The transverse-field Ising model on a triangulated polyhedron with 16 vertices, at Γ = 1

With Pauli matrices on 16 sites, H = C − Γ Σ Xᵢ and C = Σ J ZᵢZⱼ over 42 bonds:
J = 1 on the path 1–2–…–16, 1–4, 1–6, 1–7, 2–4, 2–6, 3–5, 3–6, 4–7, 4–8, 5–8, 5–10, 5–11, 6–10, 7–9, 7–10, 8–11, 8–15, 9–12, 9–13, 9–15, 10–12, 11–15, 11–16, 12–14, 12–16, 13–15, 14–16
Bound the lowest energy E₀.

Bounds are rounded outwards (lower ones down, upper ones up), and the values g(b) are rounded down before they are summed. Errors come from the printed bounds.

C is least, −14, in 738 configurations, such as {4,6,9,11,14} down, which frustrates 1–2, 1–7, 2–3, 3–5, 5–8, 5–10, 7–8, 7–10, 8–15, 10–12, 12–13, 12–16, 13–15, 15–16. So −14 − 16×1 = −30 ≤ E₀ ≤ −16, the energy with every X = 1. Give each site half of its bonds' energy, of size at most ½Σ|J|. Xᵢ anticommutes with that, so E₀ ≥ −6×√(1² + 2²) − 10×√(1² + 3²) ≥ −45.040. That ignores frustration. Sharing out only 0.15C, and bounding the rest by C's minimum, E₀ ≥ −0.85×14 − 6×√(1² + 0.3²) − 10×√(1² + 0.45²) ≥ −29.131.

No off-diagonal element is positive, so E₀ ≥ min Hψ/ψ over configurations, for any ψ > 0 (Barta). Take ψ = r^(C/2) with r = 0.764. If flipping site i raises C by 2bᵢ, then Hψ/ψ = Σ g(bᵢ) with g(b) = −b/2 − 0.764ᵇ, which is at least −3.199 at b = 6, −2.341 at 4, −1.584 at 2, −1 at 0, −0.714 at −2, −0.936 at −4, −2.029 at −6. The worst configuration at each value of C:
C | configurations | down spins of the worst | Hψ/ψ
−14 | 738 | {4,6,9,11,14} | 4g(6) + g(4) + 11g(0) ≥ −26.137
−10 | 4956 | {4,6,9,11,13} | 3g(6) + g(4) + g(2) + 9g(0) + 2g(−2) ≥ −23.95
−6 | 12,674 | {4,6,9,11} | 4g(6) + 7g(0) + 4g(−2) + g(−4) ≥ −23.588
−2 | 16,828 | {2,5,7,12} | 3g(6) + g(4) + 5g(0) + 6g(−2) + g(−6) ≥ −23.251
2 | 14,616 | {1,3,8,10} | 2g(6) + 2g(4) + 5g(0) + 2g(−2) + 5g(−4) ≥ −22.188
6 | 8744 | {4,6,9} | 3g(6) + 4g(0) + 4g(−2) + 4g(−4) + g(−6) ≥ −22.226
10 | 4166 | {2,5,7} | 2g(6) + g(4) + 4g(0) + 2g(−2) + 5g(−4) + 2g(−6) ≥ −22.905
14 | 1704 | {4,5,6} | 2g(4) + 2g(2) + 2g(0) + 3g(−2) + 4g(−4) + 3g(−6) ≥ −21.823
18 | 714 | {4,6} | 2g(6) + 3g(0) + 2g(−2) + 5g(−4) + 4g(−6) ≥ −23.622
22 | 252 | {2,5} | g(6) + g(4) + g(0) + 3g(−2) + 6g(−4) + 4g(−6) ≥ −22.414
26 | 102 | {1,3} | 2g(4) + g(0) + 2g(−2) + 5g(−4) + 6g(−6) ≥ −23.964
30 | 28 | {1,2} | 2g(2) + 3g(−2) + 4g(−4) + 7g(−6) ≥ −23.257
34 | 12 | {2} | g(4) + 2g(−2) + 5g(−4) + 8g(−6) ≥ −24.681
42 | 2 | {} | 6g(−4) + 10g(−6) ≥ −25.906
So Barta's bound is E₀ ≥ −26.137.

The eigenvector certifies −22.92007 ≤ E₀ ≤ −22.92006. It has mean X ≈ 0.70, and weight ≈ 0.61 on the 738 minima of C. Optimized Barta and Rayleigh bounds, with sizes counted after symmetry, and errors from that upper end relative to the 6.92006 that it gains below −16:
  log ψ ∝ C (1 parameter): −26.133 (46%) and −22.404 (7.5%)
  a weight per bond (8 parameters): −25.951 (44%) and −22.469 (6.5%)
  + ZᵢZⱼ at distance 2 (21 parameters, 0.2 s): −23.863 (14%) and −22.845 (1.1%)
  + all ZᵢZⱼ (30 parameters, 0.2 s): −23.783 (12%) and −22.865 (0.80%)
  + any function of each bᵢ (46 parameters, 1 s): −23.236 (4.6%) and −22.901 (0.28%)
Minimizing ⟨H⟩ subject only to ⟨O†O⟩ ≥ 0 needs no enumeration. It gives −25.122 (32%; 95 moments) with O spanned by 1 and single Paulis, −24.648 (25%; 285 moments) with bond ZZ too and −23.112 (2.8%; 2486 moments, 7 s) with all bond strings.

The two simple lower bounds at other fields, each retuned, with wC shared out among the sites and the rest bounded by C's minimum:
Γ | w | anticommutation ≥ | r | Barta ≥ | E₀ ≤
0.25 | 0.05 | −17.84 | 0.62 | −16.85 | −15.81
3 | 0.4 | −59.34 | 0.8772 | −54.25 | −50.82
10 | 1 | −165.60 | 0.9545 | −162.55 | −160.96